Glauber dynamics of the Ising model with mixed couplings in a field on the three-leg tube

Every site of the three-leg tube (each site has 2 leg bonds and 2 rung bonds) has a spin + or −. A configuration's weight has a factor 5/2 per leg bond with equal spins, 3/4 per rung bond with equal spins and 3 per +. At rate 1 each site is redrawn given the rest. Bound the generator's least nonzero decay rate Δ, for all large periodic systems whose length is a multiple of 6 cells.

All bounds and ranges are rounded outwards (lower limits down, upper ones up). The percentage width comes from the printed bounds.

Dobrushin's bound. A one-site difference between two coupled copies heals at rate 1. It spreads to a neighbour no faster than its influence, the total variation by which it changes that neighbour's law. So Δ ≥ 1 − Σ influence. Throughout, outside neighbours are treated as independent, even if shared or adjacent, which only adds cases. A site's law, as one neighbour (the partner) changes, with one row for each value of its odds:
other neighbours | odds +:− without the partner | P(+) if the partner is +, − | influence (decimals rounded up)
leg bond:
leg +, rung ++ | 135:32 | 675/739, 27/43 | 0.2855
leg +, rung +− | 15:2 | 75/79, 3/4 | 63/316
leg +, rung −− | 40:3 | 100/103, 16/19 | 252/1957
leg −, rung ++ | 27:40 | 27/43, 27/127 | 2268/5461
leg −, rung +− | 6:5 | 3/4, 12/37 | 63/148
leg −, rung −− | 32:15 | 16/19, 64/139 | 1008/2641
rung bond:
leg ++, rung + | 225:16 | 675/739, 75/79 | 0.0360
leg ++, rung − | 25:1 | 75/79, 100/103 | 175/8137
leg +−, rung + | 9:4 | 27/43, 3/4 | 21/172
leg +−, rung − | 4:1 | 3/4, 16/19 | 7/76
leg −−, rung + | 9:25 | 27/127, 12/37 | 525/4699
leg −−, rung − | 16:25 | 12/37, 64/139 | 700/5143
With the largest influences rounded up, 1 − (2·63/148 + 2·0.1362) is about −0.12, so it fails.

Pairs. Minus the generator is a sum H of projectors hₓ = 1 − (conditional average over site x), which commute unless adjacent, so H² ≥ H + Σ{h,h′} over bonds. Also {h,h′} ≥ −c(h + h′), with c the two sites' maximal correlation given the rest. The largest distinct values:
bond | their odds without each other | joint weights | c²
leg | 6:5, 6:5 | [[36,12], [12,25]] | 756²/(48·37·48·37) = 3969/21904
rung | 16:25, 16:25 | [[768,1600], [1600,1875]] | 1120000²/(2368·3475·2368·3475) = 0.01853
So the largest c on each bond equals the largest influence, and this gains nothing on Dobrushin.

The coefficient of h may depend on the other sites, which h leaves alone. An exact check shows {h,h′} + ah + a′h′ ≥ 0 with these a, listed by the site's odds without its partner, for partner +, −:
leg bond: 135:32 → 0.409, 0.182; 15:2 → 0.39, 0.098; 40:3 → 0.39, 0.03; 27:40 → 0.52, 0.386; 32:15 → 0.496, 0.261; 6:5 → 0.513, 0.341
rung bond: 225:16 → 0.034, 0.084; 25:1 → 0.021, 0.053; 9:4 → 0.092, 0.2; 9:25 → 0.057, 0.13; 16:25 → 0.073, 0.181; 4:1 → 0.074, 0.18
Over its bonds, a site's a add up, for example, to 2·0.409 + 2·0.034 = 0.886 amid leg ++, rung ++; 2·0.39 + 0.084 + 0.021 = 0.885 amid leg ++, rung +−; 0.182 + 0.52 + 2·0.092 = 0.886 amid leg +−, rung ++; 0.098 + 0.513 + 0.2 + 0.074 = 0.885 amid leg +−, rung +−; 2·0.386 + 2·0.057 = 0.886 amid leg −−, rung ++; 2·0.341 + 0.13 + 0.073 = 0.885 amid leg −−, rung +−; 2·0.261 + 2·0.181 = 0.884 amid leg −−, rung −−. The largest possible sum is 0.886, so Δ ≥ 0.114.

Clusters. A semidefinite program shares the products in H² among the bonds and the connected sets of k sites, so that each set's Σb{h,h′} + Σah is ≥ 0 for every boundary. Then Δ ≥ 1 − Σa, summed over the sets that contain a site.
k | shapes | boundary cases | Δ ≥ (each a constant) | Δ ≥ (each a depends on the neighbours) | unknowns in the latter | seconds
2 | 2 | 42 | fails (≈ −0.12) | 0.116 | 24 | 0.03
3 | 3 | 259 | 0.102 | 0.266 | 100 | 0.4
4 | 7 | 1645 | 0.153 | 0.285 | 273 | 20
Without the positive products of non-neighbours, k = 4 gives 0.217.

Upper bound. Δ ≤ ⟨H²⟩/⟨H⟩ for any test function. Take Σεₓuₓ, with u = 1, −1 on +, − and ε having phases in multiples of π/3 whose differences have mean cosine 1 on leg bonds and −1/2 on rung bonds (averaging over the pattern's symmetric images gives every such bond that mean). With dₓ = hₓuₓ, the ratio is 1 + 2Σ_bonds Re(ε*ε′)⟨dd′⟩/Σ_sites |ε|²⟨d²⟩. Each average lies between its extremes over all boundary conditions of a surrounding patch:
patch | ⟨d²⟩ | ⟨dd′⟩ leg | ⟨dd′⟩ rung | Δ ≤
8 sites (0.02 s) | 0.281 to 0.673 | −0.224 to −0.057 | 0.0123 to 0.054 | 0.813
10 sites (0.02 s) | 0.326 to 0.621 | −0.217 to −0.074 | 0.0159 to 0.049 | 0.737
14 sites (0.04 s) | 0.377 to 0.543 | −0.165 to −0.098 | 0.0194 to 0.0338 | 0.604
20 sites (0.7 s) | 0.418 to 0.481 | −0.143 to −0.117 | 0.0227 to 0.0278 | 0.467
Per cell, the last is 1 + (−6·0.117 − 3·0.0227)/(3·0.481). So 0.285 ≤ Δ ≤ 0.467, a width of 39% of the upper bound.